Raising a lower bound a few operators at a time: two C–N σ bonds and one lone pair of trimethylamine with the three bonds at N each 16° out of plane

Trimethylamine (C₃H₉N, SMILES CN(C)C, with its heavy atoms numbered from the left), with the three bonds at N each 16° out of plane. Bond lengths in Å: C1–N, N–C3 1.45. We keep 6 electrons in 5 atom-centred combinations of RHF/6-31G orbitals, and freeze the other 28. They are 1 = sp(C1→N), 2 = sp(N→C1), 3 = sp(N→C3), 4 = sp(C3→N), 5 = sp(N).

Let a_p and b_p remove an up and a down electron from orbital p, and E_pq = a_p†a_q + b_p†b_q. Then H = Σ h_pq E_pq + ½ Σ (pq|rs) (E_pq E_rs − δ_qr E_ps) is defined by these rounded integrals, with h_pq = h_qp and (pq|rs) = (qp|rs) = (rs|pq). Any others are set to zero. That can drop small repulsion integrals, apart from their mean field, which we add to h. With that and the rounding, this H is only a model of the active space. Energies are in millihartree.
h11 = −2341, h22 = −3540, h33 = −3540, h44 = −2341, h55 = −3168, h12 = −463, h13 = −102, h14 = −65, h15 = −69, h23 = −149, h24 = −102, h25 = −90, h34 = −463, h35 = −90, h45 = −69
(11|11) = 763, (11|22) = 513, (11|33) = 390, (11|44) = 266, (11|55) = 372, (22|22) = 949, (22|33) = 755, (22|44) = 390, (22|55) = 656, (33|33) = 949, (33|44) = 513, (33|55) = 656, (44|44) = 763, (44|55) = 372, (55|55) = 706
(12|12) = 14, (15|15) = 7, (23|23) = 73, (25|25) = 60, (34|34) = 14, (35|35) = 60, (45|45) = 7
(11|12) = 21, (11|13) = −18, (11|15) = −24, (11|23) = 19, (11|24) = 16, (11|25) = 17, (11|35) = −16, (22|12) = 8, (22|13) = 9, (22|23) = 26, (22|24) = 27, (22|25) = 29, (22|34) = −16, (22|35) = −17, (22|45) = 12, (33|12) = −16, (33|13) = 27, (33|15) = 12, (33|23) = 26, (33|24) = 9, (33|25) = −17, (33|34) = 8, (33|35) = 29, (44|13) = 16, (44|23) = 19, (44|24) = −18, (44|25) = −16, (44|34) = 21, (44|35) = 17, (44|45) = −24, (55|12) = −7, (55|13) = 15, (55|15) = 19, (55|23) = −19, (55|24) = 15, (55|25) = 37, (55|34) = −7, (55|35) = 37, (55|45) = 19
(12|23) = 6, (12|35) = −6, (15|23) = −7, (15|35) = 6, (23|25) = −8, (23|34) = 6, (23|35) = −8, (23|45) = −7, (25|34) = −6, (25|45) = 6

E₀ is the lowest energy of this finite-basis H for 6 electrons with total spin 0. ⟨H⟩ is linear in the moments γ_pq = ⟨E_pq⟩ and Γ(pq|rs) = ⟨E_pq E_rs⟩ − δ_qr γ_ps, the spin-free one- and two-electron reduced density matrices (RDMs). As H is real, we can take the state to be real, with γ_pq = γ_qp and Γ(pq|rs) = Γ(rs|pq) = Γ(qp|sr). Minimizing ⟨H⟩ over all values of the moments that meet a chosen set of necessary conditions is a semidefinite program, and gives a lower bound (the variational 2-RDM method, or bootstrap).

Our operators are the excitations E_pq, the triplet excitations M_pq = √6 b_p†a_q, the singlet pairs S_pq = b_q a_p + b_p a_q, the triplet pairs T_pq = √6 a_q a_p, the hole pairs S† and T†, and c_p = √2 a_p and c†. The square roots only clear fractions. Averaging a state over all directions of its spin leaves γ and Γ unchanged, so we always do so, for trial states too. Then γ and Γ determine the averages of our operators' products. Normal ordering gives
⟨E_pq†E_rs⟩ = δ_pr γ_qs + Γ(qp|rs)
⟨M_pq†M_rs⟩ = 3δ_pr γ_qs − Γ(qp|rs) − 2Γ(qs|rp)
⟨S_pq†S_rs⟩ = Γ(pr|qs) + Γ(ps|qr)
For holes, add 2δ_pq w_rs + 2δ_rs w_pq − δ_ps w_rq − δ_rq w_ps to each Γ(pq|rs), where w = δ − γ.

The N-representability conditions that we impose are:
- Sum rules, two for the number of electrons and one for the total spin: Σ γ_pp = 6, Σ_r Γ(pq|rr) = 5γ_pq and Σ_r Γ(pr|rq) = −γ_pq.
- Box bounds: 0 ≤ γ_pp ≤ 2, 0 ≤ Γ(pp|qq) ≤ 4, and any other γ is within ±1 and Γ within ±2.
- ⟨A†A⟩ ≥ 0 for each single operator A above.
- The square O†O has ⟨O†O⟩ ≥ 0 for every real combination O of the operators in a chosen basis, so that their moment matrix ⟨A†B⟩ is positive semidefinite. It has a block for each type of operator, and the constant 1 counts as type E. Complete blocks give the P (S, T), Q (S†, T†) and G (E, M) conditions.

This H is small enough to diagonalize, so we do that first. To make a trial state, we take the main kets of the exact lowest state, and optimize and round their amplitudes. This trial state, which we don't normalize, gives an upper bound. In its kets, pq creates the singlet pair a_p†b_q† + a_q†b_p†, and pp creates a_p†b_p†.
ψ = 200|12 34 55⟩ + 191|12 33 55⟩ + 191|22 34 55⟩ + 170|22 33 55⟩ + 151|11 33 55⟩ + 151|22 44 55⟩ + 141|11 34 55⟩ + 141|12 44 55⟩ + 91|11 44 55⟩ + 8|14 23 55⟩ − 7|11 22 33⟩ − 7|11 22 34⟩ − 7|12 33 44⟩ − 7|22 33 44⟩ − 6|14 22 55⟩ − 6|14 33 55⟩ − 5|11 22 55⟩ − 5|13 22 55⟩ − 5|24 33 55⟩ − 5|33 44 55⟩ − 4|11 22 44⟩ − 4|11 33 44⟩ − 3|11 25 34⟩ − 3|11 25 44⟩ − 3|11 35 44⟩ − 3|12 35 44⟩ − 2|15 22 33⟩ − 2|22 33 45⟩ + |14 22 33⟩
Its energy is U ≈ −12225.500, and its correlation energy, counted from the determinant of its most occupied natural orbitals, is 36. The orbitals hold 0.88, 1.12, 1.12, 0.88 and 2.00 electrons. By the gap we mean U minus the lower bound, and by a gain or loss a rise or fall of the lower bound. We also solve with complete blocks beforehand, and use that bound and E₀ to judge our progress and decide when to stop.

We start with an empty basis. The bound is then −16235.

At each step we look for single operators or small groups that would rule out the current minimizer, and shortlist them, mainly by cheap estimates that use ψ. We try each candidate by solving again, and keep the one that raises the bound most per operator. Those that we show or work through are picked afterwards: the winner, and a sample that favours large gains and violations. Choices are made before rounding, and ties or very near ties are broken arbitrarily. Gains, losses and computed bounds follow from the rounded gaps, so a very small gain or loss shows as zero. Moments, matrix entries, weights and other diagnostics are each rounded from unrounded values, so they can disagree in the last digits, or show as zero when small. Numbers are computed in floating point unless they are called proved. Proved bounds are rounded outwards, and the windows between them come from the printed numbers, as do percentages. By the minimizer we mean the optimal moments, taken near their analytic centre if they aren't unique.

The dual solution is a certificate: it writes ⟨H⟩ as the bound plus nonnegative terms, such as weighted squares. A term's slack is its value in ψ, so the slacks add up to the gap and show where the bound, or ψ, falls short. In a tight certificate, an operator's square can therefore have a large weight only if the operator nearly annihilates ψ. A certificate's split into squares isn't unique, so squares that we quote in different places can come from different splits.

Step 1. The gap is 4009. We try 22 candidates, and show 4.
Terms with most slack, taking at most one from each block: 90(2 − Γ(23|55)) has 177; 80(2 − Γ(11|13)) has 160; 80(2 − Γ(24|44)) has 160.
The off-diagonal moments that lower the minimizer's energy most, relative to ψ, are γ23 = 1 (0.02 in ψ; coefficient −298 in ⟨H⟩, counting every term with this moment), γ13 = 1 (0.00 in ψ; coefficient −204 in ⟨H⟩) and γ24 = 1 (0.00 in ψ; coefficient −204 in ⟨H⟩).
Gains from some candidates: M24, M44 and M54 → 409; M54 and M55 → 42; S22 and S33 → 146; S22† and S33† → 146.
A larger group can help where its members can't. So when progress is slow, we may also add many of a block's operators at once, and repeatedly drop those that the certificate needs least. Of the groups along the way that are small enough for one step (never over 14) and keep over 15% of the gain that the pruning starts with, we take the one that gains most per operator. Blocks that are hardly violated or lack fewer than four operators are left out. A dash means that the operators added gain too little to be worth pruning, or that pruning left no such group.
block | lowest eigenvalue if complete | missing operators | gain from all | group left by pruning | its gain | per operator
E | −17 | 26 | 3949 | 1, E11, E12, E21, E22, E25, E33, E34, E35, E43, E44, E52, E53, E54 | 2195 | 157
M | −33 | 25 | 3936 | M12, M13, M14, M21, M22, M24, M25, M31, M33, M34, M35, M41, M42, M43 | 1112 | 79
S | −15 | 15 | 1887 | S11, S13, S15, S22, S23, S24, S25, S33, S35, S44, S45, S55 | 1617 | 135
S† | −18 | 15 | 2877 | S11†, S12†, S13†, S14†, S15†, S22†, S23†, S24†, S25†, S33†, S34†, S35†, S44†, S45† | 2019 | 144
T | −7.3 | 10 | 385 | T12, T13, T14, T15, T23, T24, T25, T34, T35, T45 | 385 | 39
T† | −6.2 | 10 | 569 | T12†, T13†, T14†, T15†, T23†, T24†, T25†, T34†, T35†, T45† | 569 | 57
c | −0.21 | 5 | 21 | – | – | –
c† | −2.7 | 5 | 406 | c1†, c2†, c3†, c4†, c5† | 406 | 81
We keep the constant, E11, E12, E21, E22, E25, E33, E34, E35, E43, E44, E52, E53 and E54.

Step 2. The gap is 1814. We try 22 candidates, and show 7.
Terms with most slack: 90(2 − Γ(23|55)) has 177; 80(2 − Γ(11|13)) has 160; 73(2 + Γ(23|23)) has 146.
(a) The minimizer has Γ(23|43) = −2 (0.01 in ψ; coefficient 12 in ⟨H⟩) and Γ(23|44) = 2 (0.01 in ψ; coefficient 38 in ⟨H⟩). For A = E32, B = E43 and C = E44,
⟨A†A⟩ = γ22 + Γ(23|32) = 0.09
⟨A†B⟩ = Γ(23|43) = −2, ⟨B†B⟩ = γ33 + Γ(34|43) = 1.70
⟨A†C⟩ = Γ(23|44) = 2, ⟨B†C⟩ = γ34 + Γ(34|44) = 1.40, ⟨C†C⟩ = γ44 + Γ(44|44) = 1.21
So O = A + 0.7B − 0.7C has ⟨O†O⟩ = −5.5, against 0.53 in ψ.
Adding E32 would constrain γ24, Γ(23|25), Γ(23|53), Γ(23|35) and 6 more, whose box-bound terms have slack 56 + 32 + 32 + 32 + 156 = 308. It gains 367.
(b) The minimizer has Γ(45|45) = −2 (−0.02 in ψ; coefficient 7 in ⟨H⟩), γ44 = 0.95, γ55 = 1.94 and Γ(45|54) = −0.86. For O = E54 + 0.8 E45,
⟨O†O⟩ = [γ44 + Γ(45|54)] + 0.64[γ55 + Γ(45|54)] + 1.6Γ(45|45) = 0.09 + 0.69 − 3.20 = −2.42, against 0.68 in ψ.
Adding E45 would constrain Γ(45|45), whose box-bound term has slack 14. It gains 114.
Gains from other candidates: E23 → 366; E23 and E32 → 662; E51 → 271; M11 and M31 → 130; S22† and S33† → 127.
We keep E32, which moves an electron from sp(N→C1) to sp(N→C3).

Step 3. The gap is 1447. We try 22 candidates, and show 11.
(a) The minimizer has Γ(11|15) = 2 (0.01 in ψ; coefficient −48 in ⟨H⟩) and Γ(15|33) = −2 (0.00 in ψ; coefficient 24 in ⟨H⟩). For A = E15, B = E11 and C = E33,
⟨A†A⟩ = γ55 + Γ(15|51) = 1.01
⟨A†B⟩ = γ15 + Γ(11|15) = 2.40, ⟨B†B⟩ = γ11 + Γ(11|11) = 1.15
⟨A†C⟩ = Γ(15|33) = −2, ⟨B†C⟩ = Γ(11|33) = 1.01, ⟨C†C⟩ = γ33 + Γ(33|33) = 1.46
So O = A − 0.9B + 0.7C has ⟨O†O⟩ = −5.7, against 1.6 in ψ.
Adding E15 would constrain Γ(11|15), Γ(15|23), Γ(15|33), Γ(15|53) and 3 more, whose box-bound terms have slack 117 + 28 + 27 + 24 + 66 = 262. It gains 294.
(b) The minimizer has Γ(11|13) = 2 (0.00 in ψ; coefficient −36 in ⟨H⟩), Γ(11|11) = 0.23, Γ(11|33) = 1.01 and Γ(13|31) = −0.63. For O = S11 − S13,
⟨O†O⟩ = 2Γ(11|11) + [Γ(11|33) + Γ(13|31)] − 4Γ(11|13) = 0.46 + 0.38 − 8.00 = −7.16, against 1.1 in ψ.
Adding S11 and S13 would constrain Γ(11|13), whose box-bound term has slack 136. They gain 129.
(c) The minimizer has Γ(15|32) = 2 (0.00 in ψ; coefficient −14 in ⟨H⟩) and Γ(15|33) = −2 (0.00 in ψ; coefficient 24 in ⟨H⟩). For A = E51, B = E32 and C = E33,
⟨A†A⟩ = γ11 + Γ(15|51) = 0
⟨A†B⟩ = Γ(15|32) = 2, ⟨B†B⟩ = γ22 + Γ(23|32) = 0.65
⟨A†C⟩ = Γ(15|33) = −2, ⟨B†C⟩ = γ23 + Γ(23|33) = 0.79, ⟨C†C⟩ = γ33 + Γ(33|33) = 1.46
So O = A − 0.7B + 0.6C has ⟨O†O⟩ = −5.0, against 0.81 in ψ.
Adding E51 would constrain γ14, Γ(11|15), γ13, Γ(15|32) and 5 more, whose box-bound terms have slack 132 + 117 + 44 + 28 + 117 = 438. It gains 302.
Gains from other candidates: E13 → 221; E23 → 295; E31 → 160; E42 → 229; E45 → 179; M11 and M51 → 119; S22 and S33 → 114; S22† and S33† → 127.
We keep E51, which moves an electron from sp(C1→N) to sp(N). Since E51 puts an electron into the nearly full sp(N), it nearly annihilates ψ, and its square averages to only 0.0012 there. The new certificate has E51 in the square of E51 − 0.33 E11 − 0.05 E32 + 0.45 + …, with weight 130, and its cross terms with E51 supply all of the coefficient −14 of Γ(15|32) in ⟨H⟩.

Step 4. The gap is 1145. We try 22 candidates, and show 11.
Terms with most slack: 73(2 + Γ(23|23)) has 146; 68(2 − Γ(11|13)) has 136; 68(2 − Γ(24|44)) has 136.
(a) The minimizer has Γ(11|13) = 2 (0.00 in ψ; coefficient −36 in ⟨H⟩), Γ(13|33) = −2 (0.00 in ψ; coefficient 54 in ⟨H⟩), γ13 = 1 (0.00 in ψ; coefficient −204 in ⟨H⟩), γ11 = 0.93, γ33 = 1.05, Γ(11|11) = 0.25, Γ(11|33) = 1.01, Γ(13|31) = −0.62 and Γ(33|33) = 0.38. For O = E13 − 0.8 E11 + 0.6 E33,
⟨O†O⟩ = [γ33 + Γ(13|31)] + 0.64[γ11 + Γ(11|11)] + 0.36[γ33 + Γ(33|33)] − 1.6[γ13 + Γ(11|13)] + 1.2Γ(13|33) − 0.96Γ(11|33) = 0.43 + 0.76 + 0.51 − 4.80 − 2.40 − 0.97 = −6.47, against 1.0 in ψ.
Adding E13 would constrain Γ(11|13), γ13, Γ(13|33) and Γ(13|22), whose box-bound terms have slack 136 + 56 + 44 + 28 = 264. It gains 225.
(b) The minimizer has Γ(23|23) = −2 (−0.01 in ψ; coefficient 73 in ⟨H⟩), γ22 = 1.12, Γ(22|33) = 1.15 and Γ(23|32) = −0.46. For O = M23 − M32,
⟨O†O⟩ = [3γ33 − 2Γ(22|33) − Γ(23|32)] + [3γ22 − 2Γ(22|33) − Γ(23|32)] + 6Γ(23|23) = 1.31 + 1.52 − 12.00 = −9.17, against 3.1 in ψ.
Adding M23 and M32 would constrain Γ(23|23), whose box-bound term has slack 146. They gain 110.
(c) The minimizer has Γ(15|23) = 2 (0.00 in ψ; coefficient −14 in ⟨H⟩), Γ(15|32) = 0.20 and Γ(15|51) = −0.85. For O = E23 − 0.8 E51 + 0.7 E32,
⟨O†O⟩ = [γ33 + Γ(23|32)] + 0.64[γ11 + Γ(15|51)] + 0.49[γ22 + Γ(23|32)] − 1.6Γ(15|23) + 1.4Γ(23|23) − 1.12Γ(15|32) = 0.59 + 0.05 + 0.32 − 3.20 − 2.80 − 0.22 = −5.26, against 0.72 in ψ.
Adding E23 would constrain Γ(23|23), γ13, Γ(15|23) and Γ(23|45), whose box-bound terms have slack 146 + 56 + 28 + 28 = 258. It gains 327.
Gains from other candidates: E15 → 164; E42 → 227; M11 and M31 → 101; M11, M31 and M33 → 164; M13, M31 and M33 → 97; S11 and S13 → 127; S24 and S44 → 124; S22† and S33† → 127.
We keep E23, which moves an electron from sp(N→C3) to sp(N→C1). The new certificate has E23 in the square of E23 + 0.6 E32 + 0.56 E43 − 2.06 + …, with weight 61, and its cross terms with E23 supply all of the coefficient 73 of Γ(23|23) in ⟨H⟩.

Step 5. The gap is 818. We try 22 candidates, and show 13.
(a) The minimizer has Γ(11|13) = 2 (0.00 in ψ; coefficient −36 in ⟨H⟩), Γ(13|33) = −2 (0.00 in ψ; coefficient 54 in ⟨H⟩), γ11 = 0.97, γ13 = 0.71, γ33 = 1.09, Γ(11|11) = 0.28, Γ(11|33) = 1.08, Γ(13|31) = −0.97 and Γ(33|33) = 0.43. For O = E31 − 0.8 E11 + 0.6 E33,
⟨O†O⟩ = [γ11 + Γ(13|31)] + 0.64[γ11 + Γ(11|11)] + 0.36[γ33 + Γ(33|33)] − 1.6Γ(11|13) + 1.2[γ13 + Γ(13|33)] − 0.96Γ(11|33) = 0.00 + 0.80 + 0.55 − 3.20 − 1.55 − 1.04 = −4.44, against 0.78 in ψ.
Adding E31 would constrain Γ(11|13), γ14, Γ(13|33) and Γ(13|22), whose box-bound terms have slack 136 + 132 + 44 + 28 = 340. It gains 206.
(b) For O = E13 − 0.8 E11 + 0.6 E33,
⟨O†O⟩ = [γ33 + Γ(13|31)] + 0.64[γ11 + Γ(11|11)] + 0.36[γ33 + Γ(33|33)] − 1.6[γ13 + Γ(11|13)] + 1.2Γ(13|33) − 0.96Γ(11|33) = 0.12 + 0.80 + 0.55 − 4.34 − 2.40 − 1.04 = −6.31, against 1.0 in ψ.
Adding E13 would constrain Γ(11|13), Γ(13|33) and Γ(13|22), whose box-bound terms have slack 136 + 44 + 28 = 208. It gains 211.
(c) The minimizer has Γ(24|44) = 2 (0.00 in ψ; coefficient −36 in ⟨H⟩), γ24 = 0.71 (0.00 in ψ; coefficient −204 in ⟨H⟩), γ22 = 1.09, γ44 = 0.97, Γ(24|42) = −0.97 and Γ(44|44) = 0.28. For O = E42 − 0.8 E44,
⟨O†O⟩ = [γ22 + Γ(24|42)] + 0.64[γ44 + Γ(44|44)] − 1.6[γ24 + Γ(24|44)] = 0.12 + 0.80 − 4.34 = −3.42, against 1.4 in ψ.
Adding E42 would constrain Γ(24|44), Γ(22|24) and Γ(24|33), whose box-bound terms have slack 136 + 44 + 28 = 208. It gains 211.
Gains from other candidates: E15 → 89; E24 → 206; E45 → 89; M11 and M31 → 93; M13 and M33 → 29; M22 and M24 → 48; M24 and M44 → 93; M31 and M33 → 48; S11 and S13 → 126; S22† and S24† → 87.
We keep E13, which moves an electron from sp(N→C3) to sp(C1→N). The new certificate has E13 in the square of E13 − 0.85 E11 + 0.31 E33 + 0.33 + …, with weight 39, and its cross terms with E13 supply 24 of the coefficient 54 of Γ(13|33) in ⟨H⟩.

Step 6. The gap is 607. We try 22 candidates, and show 9.
Terms with most slack: 68(2 − Γ(24|44)) has 136; 130(1 − γ14) has 132; the square of E32 + 0.94 E23 + 0.91 E11 − 3.07 + … with weight 40 has 89.
(a) The minimizer has Γ(24|44) = 2 (0.00 in ψ; coefficient −36 in ⟨H⟩), Γ(22|24) = −2 (0.00 in ψ; coefficient 54 in ⟨H⟩), γ22 = 1.10, γ24 = 0.66, γ44 = 0.95, Γ(22|22) = 0.48, Γ(22|44) = 1.07, Γ(24|42) = −0.86 and Γ(44|44) = 0.26. For O = E24 − 0.8 E44 + 0.6 E22,
⟨O†O⟩ = [γ44 + Γ(24|42)] + 0.64[γ44 + Γ(44|44)] + 0.36[γ22 + Γ(22|22)] − 1.6Γ(24|44) + 1.2[γ24 + Γ(22|24)] − 0.96Γ(22|44) = 0.09 + 0.77 + 0.57 − 3.20 − 1.61 − 1.03 = −4.41, against 0.78 in ψ.
Adding E24 would constrain Γ(24|44), γ14, Γ(22|24) and Γ(24|33), whose box-bound terms have slack 136 + 132 + 44 + 28 = 340. It gains 212.
(b) For O = E42 − 0.8 E44 + 0.6 E22,
⟨O†O⟩ = [γ22 + Γ(24|42)] + 0.64[γ44 + Γ(44|44)] + 0.36[γ22 + Γ(22|22)] − 1.6[γ24 + Γ(24|44)] + 1.2Γ(22|24) − 0.96Γ(22|44) = 0.24 + 0.77 + 0.57 − 4.26 − 2.40 − 1.03 = −6.11, against 1.0 in ψ.
Adding E42 would constrain Γ(24|44), Γ(22|24) and Γ(24|33), whose box-bound terms have slack 136 + 44 + 28 = 208. It gains 219.
Gains from other candidates: M22, M24 and M44 → 154; M24 and M44 → 95; M45 and M54 → 13; S24 and S44 → 122; S22† and S24† → 68; S24† and S44† → 62; c1†, c2† and c4† → 94.
We keep E42, which moves an electron from sp(N→C1) to sp(C3→N). The new certificate has E42 in the square of E44 − 0.58 E42 − 0.4 E43 − 0.36 E22 + …, with weight 57, and its cross terms with E42 supply 24 of the coefficient 54 of Γ(22|24) in ⟨H⟩.

In tables, O combines the new operators, and perhaps some already in the basis, so that its square has a negative average at the minimizer.

Step 7. The gap is 388. We try 22 candidates, and show 10.
Terms with most slack: 130(1 − γ14) has 132; the square of E23 + E32 + 0.73 E11 − 3.65 + … with weight 37 has 94.
Off the diagonal, the energy is lowered most by γ14 = 1 (−0.02 in ψ; coefficient −130 in ⟨H⟩), γ23 = 0.42 (0.02 in ψ; coefficient −298 in ⟨H⟩) and γ15 = 0.31 (0.01 in ψ; coefficient −138 in ⟨H⟩).
add | O | ⟨O†O⟩ | in ψ | gain
E14 | E14 − 0.7 E33 + 0.7 E54 | −3.1 | 1.3 | 153
E15 | E51 + 0.8 E15 | −2.4 | 0.68 | 64
E24 | E23 − E24 | −1.7 | 0.02 | 116
E41 | E41 − 0.7 E22 + 0.7 E51 | −3.1 | 1.3 | 153
E45 | E54 + 0.8 E45 | −2.4 | 0.68 | 64
S13, S23 | S13 − S23 | −1.8 | 0.02 | 30
S23, S24 | S23 − S24 | −1.8 | 0.02 | 30
S11†, S55† | S55† + 0.9 S11† | −6.5 | 0.81 | 14
S14†, S24† | S14† + S24† | −1.9 | 0.02 | 36
T13†, T23†, T34† | T13† − T34† + 0.9 T23† | −4.9 | 0.12 | 72
We keep E14, which moves an electron from sp(C3→N) to sp(C1→N). The new certificate has E14 in the square of E14 + 0.78 E34 + 0.48 E11 − 2.37 + …, with weight 34, and its cross terms with E14 supply all of the coefficient −130 of γ14 in ⟨H⟩.

If a square averages to −v at the minimizer, forcing it up to zero should raise the bound by about kv²/2, where k is its stiffness. A new operator often gains more than that, since it allows other squares too. One extra solve gives the stiffness of every square: 1/k = gᵀ(∇²Φ)⁻¹g, where g is the gradient of that average with respect to the independent moments, and Φ = −μ Σ log det is the interior-point solver's barrier, summed over the blocks and scalar inequalities, at the central path's point with μ = gap/200. These estimates can be a poor guide, so we leave them out at steps where box bounds account for much of the gap.

Step 8. The gap is 235.0. We try 22 candidates, and show 10.
Terms with most slack: the square of E23 + 0.88 E32 − 0.81 E14 − 0.76 + … with weight 19 has 83.
(a) The minimizer has Γ(14|42) = −1.11 (−0.43 in ψ; coefficient 0 in ⟨H⟩), Γ(23|42) = −0.01 (−0.54 in ψ; coefficient 0 in ⟨H⟩), Γ(14|32) = 0.06 (−0.48 in ψ; coefficient 0 in ⟨H⟩), γ33 = 1.13, γ34 = 0.94, γ44 = 0.94, Γ(14|41) = −0.21, Γ(23|32) = −0.55 and Γ(24|42) = −0.76. For O = E24 + 0.6 E14 − 0.6 E23,
⟨O†O⟩ = [γ44 + Γ(24|42)] + 0.36[γ44 + Γ(14|41)] + 0.36[γ33 + Γ(23|32)] + 1.2Γ(14|42) − 1.2[γ34 + Γ(23|42)] − 0.72Γ(14|32) = 0.18 + 0.26 + 0.21 − 1.33 − 1.12 − 0.04 = −1.84, against 0.06 in ψ.
Adding E24 would give the enlarged matrix the lowest eigenvalue −1.4, whose eigenvector's square has stiffness 59, which suggests a gain of 58. It gains 88.5.
(b) The minimizer has Γ(15|15) = −2 (−0.02 in ψ; coefficient 7 in ⟨H⟩), Γ(12|14) = 0.84 (0.00 in ψ; coefficient 0 in ⟨H⟩), Γ(11|11) = 0.20, Γ(22|44) = 1.06, Γ(25|45) = 0.01 and Γ(55|55) = 1.85. For O = S11 + 0.6 S55 − 0.5 S24,
⟨O†O⟩ = 2Γ(11|11) + 0.72Γ(55|55) + 0.25[Γ(22|44) + Γ(24|42)] + 2.4Γ(15|15) − 2Γ(12|14) − 1.2Γ(25|45) = 0.40 + 1.33 + 0.08 − 4.80 − 1.68 − 0.01 = −4.68, against 2.1 in ψ.
Adding S11, S24 and S55 would give eigenvalue −2.9 and stiffness 15, so we expect 63. They gain 26.9.
Gains from other candidates: E15 → 34.6; E31 → 78.2; M15 and M51 → 12.6; M45 and M54 → 13.0; S11†, S12† and S14† → 27.8; S13† and S14† → 44.5; S44† and S55† → 14.0; T13†, T23† and T34† → 46.9.
We keep E24, which moves an electron from sp(C3→N) to sp(N→C1). The operator E24 + 0.9 E14 puts an electron into the bonding combination of sp(N→C1) and sp(C1→N), φ2 + 0.9φ1 (where φ_p is orbital p), which already holds 1.98 electrons. So its square averages to only 0.016 in ψ, against 0.40 for E24 alone. The new certificate has E24 in the square of E24 + 0.57 E14 − 0.52 E23 − 0.18 E44 + …, with weight 92, and its cross terms with E24 supply −33 of the coefficient −36 of Γ(24|44) in ⟨H⟩.

Step 9. The gap is 146.5. We try 22 candidates, and show 7.
Terms with most slack: the square of E53 + 0.66 E54 − 0.65 E11 + 2.09 + … with weight 47 has 36; 7.0(2 + Γ(15|15)) has 14; 7.0(2 + Γ(45|45)) has 14.
Off the diagonal, the energy is lowered most by γ45 = 0.37 (0.01 in ψ; coefficient −138 in ⟨H⟩), γ35 = 0.23 (0.00 in ψ; coefficient −180 in ⟨H⟩) and γ14 = 0.15 (−0.02 in ψ; coefficient −130 in ⟨H⟩).
add | lowest eigenvector of the enlarged matrix | eigenvalue −v | eigenvector's square in ψ | k | kv²/2 | gain
E15 | 0.6 E15 + 0.6 E51 + 0.3 E14 + 0.2 E25 + … | −1.9 | 0.30 | 63 | 114 | 42.4
E45 | 0.7 E54 + 0.6 E45 + 0.2 E35 − 0.2 E44 + … | −1.9 | 0.47 | 41 | 74 | 50.8
M11, M35, M45 | 0.6 M35 − 0.6 M11 + 0.6 M45 | −1.8 | 0.63 | 12 | 19 | 20.4
M15, M51 | 0.8 M51 − 0.6 M15 | −4.5 | 1.2 | 8.2 | 83 | 12.5
M45, M54 | 0.8 M54 − 0.6 M45 | −4.7 | 1.2 | 8.1 | 89 | 12.9
S11, S55 | 0.8 S11 + 0.6 S55 | −2.3 | 1.6 | 20 | 53 | 9.8
T34†, T35†, T45† | 0.7 T34† + 0.5 T35† − 0.4 T45† | −1.1 | <0.01 | 85 | 51 | 38.0
We keep E45, which moves an electron from sp(N) to sp(C3→N). The operator E45 + 1.1 E35 puts an electron into the bonding combination of sp(C3→N) and sp(N→C3), φ4 + 1.1φ3, which already holds 1.98 electrons. So its square averages to only 0.039 in ψ, against 1.1 for E45 alone. The new certificate has E45 in the square of E35 + 0.88 E45 − 0.72 E44 + 2.39 + …, with weight 39.

Step 10. The gap is 95.7. We try 22 candidates, and show 8.
Terms with most slack: the square of E44 + 0.88 E11 − 0.56 E22 − 0.63 + … with weight 143 has 22; 7.0(2 + Γ(15|15)) has 14.
(a) The minimizer has Γ(15|15) = −2 (−0.02 in ψ; coefficient 7 in ⟨H⟩), γ11 = 0.88, γ55 = 1.94, Γ(11|11) = 0.19 and Γ(55|55) = 1.88. For O = S55† + 0.9 S11†,
⟨O†O⟩ = [4 − 4γ55 + 2Γ(55|55)] + 0.81[4 − 4γ11 + 2Γ(11|11)] + 3.6Γ(15|15) = 0.00 + 0.70 − 7.20 = −6.50, against 0.81 in ψ.
Adding S11† and S55† would give eigenvalue −3.6 and stiffness 26, so we expect 168, except that a gain can't exceed the gap. They gain 13.9.
(b) The minimizer has Γ(14|51) = −0.36 (0.00 in ψ; coefficient 0 in ⟨H⟩), γ12 = 0.95, γ22 = 1.13, Γ(14|41) = −0.44, Γ(14|42) = −0.40, Γ(15|42) = −0.03, Γ(15|51) = −0.82 and Γ(24|42) = −0.47. For O = E51 + 0.9 E41 − 0.5 E42,
⟨O†O⟩ = [γ11 + Γ(15|51)] + 0.81[γ11 + Γ(14|41)] + 0.25[γ22 + Γ(24|42)] + 1.8Γ(14|51) − Γ(15|42) − 0.9[γ12 + Γ(14|42)] = 0.06 + 0.36 + 0.17 − 0.65 + 0.03 − 0.50 = −0.53, against 0.063 in ψ.
Adding E41 would give eigenvalue −0.67 and stiffness 13, so we expect 2.9. It gains 17.2.
(c) For O = E51 + 0.8 E15,
⟨O†O⟩ = [γ11 + Γ(15|51)] + 0.64[γ55 + Γ(15|51)] + 1.6Γ(15|15) = 0.06 + 0.72 − 3.20 = −2.42, against 0.68 in ψ.
Adding E15 would give eigenvalue −1.7 and stiffness 100, so we expect 145, except that a gain can't exceed the gap. It gains 22.0.
Gains from other candidates: E31 → 16.4; M15 and M51 → 13.0; S11 and S55 → 9.7; T12, T23 and T24 → 6.5; T13†, T34† and T45† → 10.5.
We keep E15, which moves an electron from sp(N) to sp(C1→N). The operator E15 + 1.1 E25 puts an electron into the bonding combination of sp(C1→N) and sp(N→C1), φ1 + 1.1φ2, which already holds 1.98 electrons. So its square averages to only 0.039 in ψ, against 1.1 for E15 alone. The new certificate has E15 in the square of E11 − 0.95 E25 − 0.84 E15 − 4.37 + …, with weight 25.

Step 11. The gap is 73.7. We try 22 candidates, and show 8.
(a) The minimizer has Γ(33|44) = 0.72 (0.58 in ψ), γ44 = 0.895, Γ(34|43) = 0.66, Γ(34|44) = 0.411 and Γ(44|44) = 0.20. For O = M34 + 0.6 M44,
⟨O†O⟩ = [3γ44 − 2Γ(33|44) − Γ(34|43)] + 0.36[3γ44 − 3Γ(44|44)] − 3.6Γ(34|44) = 0.585 + 0.751 − 1.480 = −0.144, against 0.035 in ψ.
Adding M34 and M44 would give eigenvalue −0.11 and stiffness 1700, so we expect 10. They gain 9.9.
(b) The minimizer has Γ(14|44) = 0.16 (0.00 in ψ; coefficient 0 in ⟨H⟩) and γ14 = 0.09 (−0.02 in ψ; coefficient −130 in ⟨H⟩). For A = E41, B = E44, C = E43 and D = E42,
⟨A†A⟩ = γ11 + Γ(14|41) = 0.44
⟨A†B⟩ = γ14 + Γ(14|44) = 0.25, ⟨B†B⟩ = γ44 + Γ(44|44) = 1.10
⟨A†C⟩ = γ13 + Γ(14|43) = −0.14, ⟨B†C⟩ = γ34 + Γ(34|44) = 1.35, ⟨C†C⟩ = γ33 + Γ(34|43) = 1.78
⟨A†D⟩ = γ12 + Γ(14|42) = 0.54, ⟨B†D⟩ = γ24 + Γ(24|44) = 0.01, ⟨C†D⟩ = γ23 + Γ(24|43) = 0.04, ⟨D†D⟩ = γ22 + Γ(24|42) = 0.67
So O = A − 0.9B + 0.7C − 0.6D has ⟨O†O⟩ = −0.57, against 0.11 in ψ.
Adding E41 would give eigenvalue −0.41 and stiffness 10, so we expect 0.8. It gains 12.5.
(c) The minimizer has Γ(44|44) = 0.201 (0.31 in ψ). For O = S44 − 0.6 S34,
⟨O†O⟩ = 2Γ(44|44) + 0.36[Γ(33|44) + Γ(34|43)] − 2.4Γ(34|44) = 0.402 + 0.497 − 0.986 = −0.087, against 0.024 in ψ.
Adding S34 and S44 would give eigenvalue −0.066 and stiffness 5300, so we expect 12. They gain 7.7.
Gains from other candidates: E31 → 12.2; M13, M14 and M21 → 6.8; M13, M34 and M44 → 15.9; S12† and S22† → 6.4; T12, T14 and T24 → 8.5.
We keep E41, which moves an electron from sp(C1→N) to sp(C3→N). The operator E41 − 0.9 E42 takes an electron from the antibonding combination of sp(C1→N) and sp(N→C1), φ1 − 0.9φ2, which holds only 0.018 electrons. So its square averages to only 0.020 in ψ, against 0.49 for E41 alone. The new certificate has E41 in the square of E11 + 0.98 E41 − 0.6 E42 − 2.48 + …, with weight 27, and its cross terms with E41 supply −126 of the coefficient −130 of γ14 in ⟨H⟩.

Step 12. The gap is 61.2. We try 22 candidates, and show 9.
Off the diagonal, the energy is lowered most by Γ(35|35) = −0.12 (−0.01 in ψ; coefficient 60 in ⟨H⟩), Γ(23|23) = −0.09 (−0.01 in ψ; coefficient 73 in ⟨H⟩), Γ(25|25) = −0.11 (−0.01 in ψ; coefficient 60 in ⟨H⟩) and γ23 = 0.034 (0.018 in ψ; coefficient −298 in ⟨H⟩).
add | eigenvector | −v | in ψ | k | kv²/2 | gain
E31 | 0.6 E31 + 0.3 E14 − 0.3 E32 − 0.3 E23 + … | −0.12 | 0.032 | 2.1 | <0.1 | 1.6
M11, M21 | 0.9 M21 + 0.5 M11 | −0.079 | 0.030 | 3000 | 9.4 | 9.2
M33, M34, M43 | 0.6 M33 − 0.6 M34 + 0.5 M43 | −0.33 | 0.12 | 170 | 9.3 | 20.6
M34, M43, M44 | 0.6 M44 + 0.6 M34 − 0.5 M43 | −0.32 | 0.12 | 170 | 8.7 | 20.1
S11, S12, S22 | 0.7 S12 − 0.6 S11 − 0.5 S22 | −0.20 | 0.067 | 480 | 10 | 12.8
S33, S34, S44 | 0.6 S34 − 0.6 S44 − 0.5 S33 | −0.23 | 0.078 | 410 | 11 | 17.3
S34, S44 | 0.9 S44 − 0.5 S34 | −0.058 | 0.023 | 6500 | 11 | 7.4
S12†, S22† | 0.9 S22† + 0.5 S12† | −0.048 | 0.020 | 5800 | 6.7 | 4.3
S22†, S44†, S55† | 0.9 S55† + 0.4 S22† + 0.3 S44† | −0.21 | 0.17 | 210 | 4.6 | 5.6
We keep M33, M34 and M43. The operator M33 + 0.9 M43 puts an electron into the bonding combination of sp(N→C3) and sp(C3→N), φ3 + 0.9φ4, which already holds 1.98 electrons. So its square averages to only 0.038 in ψ, against 1.7 for M33 alone. The new certificate has M33 in the square of M33 − 0.62 M34 + 0.62 M43, with weight 80, and its cross terms with M33 supply −299 of the coefficient −926 of γ34 in ⟨H⟩.

Step 13. The gap is 40.6. We try 28 candidates, and show 9.
Terms with most slack: the square of E11 − 0.64 E22 − 0.52 E12 + 0.51 E21 + … with weight 214 has 13.
Off the diagonal, the energy is lowered most by Γ(35|35) = −0.15 (−0.01 in ψ; coefficient 60 in ⟨H⟩), Γ(23|23) = −0.08 (−0.01 in ψ; coefficient 73 in ⟨H⟩) and Γ(25|25) = −0.09 (−0.01 in ψ; coefficient 60 in ⟨H⟩).
add | eigenvector | −v | in ψ | k | kv²/2 | gain
E31 | 0.6 E31 − 0.3 E23 + 0.3 E14 − 0.3 E32 + … | −0.15 | 0.027 | 4.2 | <0.1 | 1.7
M12, M21, M22 | 0.6 M22 − 0.6 M21 + 0.5 M12 + 0.2 M33 + … | −0.34 | 0.12 | 160 | 9.2 | 22.6
M21 | 0.7 M33 + 0.5 M43 − 0.4 M34 − 0.2 M21 | −0.027 | 0.034 | 900 | 0.3 | 1.1
M31 | 0.7 M33 + 0.6 M43 − 0.2 M34 − 0.2 M31 | −0.034 | 0.049 | 280 | 0.2 | 0.8
M44 | 0.7 M34 + 0.5 M44 − 0.4 M43 − 0.4 M33 | −0.016 | 0.0044 | 6200 | 0.8 | 0.9
M55 | 0.6 M34 − 0.5 M55 − 0.5 M33 − 0.09 M43 | −0.019 | 0.0033 | 1000 | 0.2 | 0.8
S11, S12, S22 | 0.7 S12 − 0.6 S11 − 0.5 S22 | −0.19 | 0.064 | 500 | 9.0 | 12.3
S11†, S12†, S22† | 0.7 S12† + 0.6 S22† + 0.5 S11† | −0.19 | 0.063 | 520 | 9.4 | 15.3
S12†, S22† | 0.9 S22† + 0.5 S12† | −0.047 | 0.019 | 6500 | 7.2 | 4.6
We keep M12, M21 and M22. To see why M12 and M22 go together, note that M12|22 34 55⟩ = −M22|12 34 55⟩. These kets have amplitudes 191 and 200 in ψ, so they cancel in M12 + 0.95 M22. Its square averages to 0.010 in ψ, against 1.6 for M12 alone. The new certificate has M22 in the square of M22 − 0.63 M21 + 0.6 M12 + 0.09 M43 + …, with weight 90, and its cross terms with M22 supply −340 of the coefficient −926 of γ12 in ⟨H⟩.

Steps 14 to 16, showing only what we keep:
step | gap | add | O | ⟨O†O⟩ | in ψ | gain
14 | 17.95 | E31 | E31 − 0.9 E23 − 0.9 E32 + 0.8 E24 | −0.47 | 0.046 | 4.54
15 | 13.41 | S22†, S33†, S55† | S55† + 0.4 S22† + 0.4 S33† | −0.19 | 0.15 | 6.10
16 | 7.31 | S12†, S34† | S22† + S33† + 0.6 S12† + 0.6 S34† | −0.12 | 0.036 | 2.29

With 36 operators added, the bound is −12230.52 and the gap is 5.02. We stop here to keep the program small.

To judge what completing one block would gain, we can add up kv²/2 over the negative eigenvectors that it would have at the last minimizer:
block | lowest eigenvalue | Σ kv²/2 | gain
E | 0 | 0 | 0.00
M | −0.072 | 1.1 | 1.72
S | −0.035 | 0.58 | 1.08
S† | −0.035 | 1.0 | 1.84
T | −0.0081 | 0.04 | 0.03
T† | −0.015 | 0.14 | 0.42
Completing every block, which gives all of P, Q and G, would leave a gap of 1.469. Adding the T1 and T2 conditions as well, ⟨O†O + OO†⟩ ≥ 0 for every cubic O, would leave 0.142.

A cheaper search takes the candidate with the highest score per operator at each step, without trying the others. Let −v be the lowest eigenvalue that the candidate's block would have at the minimizer, and s the average in ψ of that eigenvector's square. To offset the factors √6, we divide the violations in blocks M, T and T† by 3 before comparing them. From the same start, each score picks up to 14 operators, and stops sooner if it finds no candidate that fits. These are its picks, and the gap after each:
By the violation v: S22†, S24†, S33† and S55† → 3521; S35† → 3274; S25† → 3074; S13† → 2926; S23† → 2778; S15† → 2651; S45† → 2528; S11† → 2397; S44† → 2266; S12† → 2064; S34† → 1812.
By the relative violation v/(v + s): T15† and T25† → 4009; T34† → 4009; T35† → 4009; T45† → 4009; T12† → 4009; T14† → 3933; T13† → 3882; T24† → 3731; T23† → 3440; S15† and S35† → 3420; S25† → 3269; S45† → 3249.
By their product v²/(v + s): S22†, S24†, S33† and S55† → 3521; S35† → 3274; S25† → 3074; S13† → 2926; S15† → 2790; S45† → 2657; S23† → 2528; S11† → 2397; S12† → 2195; S14† → 1970; S34† → 1600.
The search above, which also added many operators at once and pruned them, left 1814 after 14 operators.

The sum-of-squares certificate for the conditions that we chose, rounded to rational numbers and verified in exact arithmetic, proves E₀ ≥ −12230.52. These are some of its main squares:
weight | operator | slack
301 | E33 − 0.45 E34 + 0.35 E43 − 0.69 + … | 0.5
299 | E22 − 0.45 E21 + 0.36 E12 − 0.75 + … | 0.5
248 | E11 + 0.49 E21 − 0.35 E12 − 1.03 + … | 0.3
248 | E44 + 0.49 E34 − 0.35 E43 − 1.02 + … | 0.3
88 | M33 − 0.64 M34 + 0.57 M43 + 0.23 M22 + … | 0.2
83 | M22 − 0.65 M21 + 0.57 M12 + 0.04 M43 + … | 0.2

With the trial state, we have proved −12230.52 ≤ E₀ ≤ −12225.49, a window of 5.03, or 14% of ψ's correlation energy. Our earlier diagonalization gave E₀ ≈ −12225.64, so the lower bound is off by 4.88 and the upper by 0.15.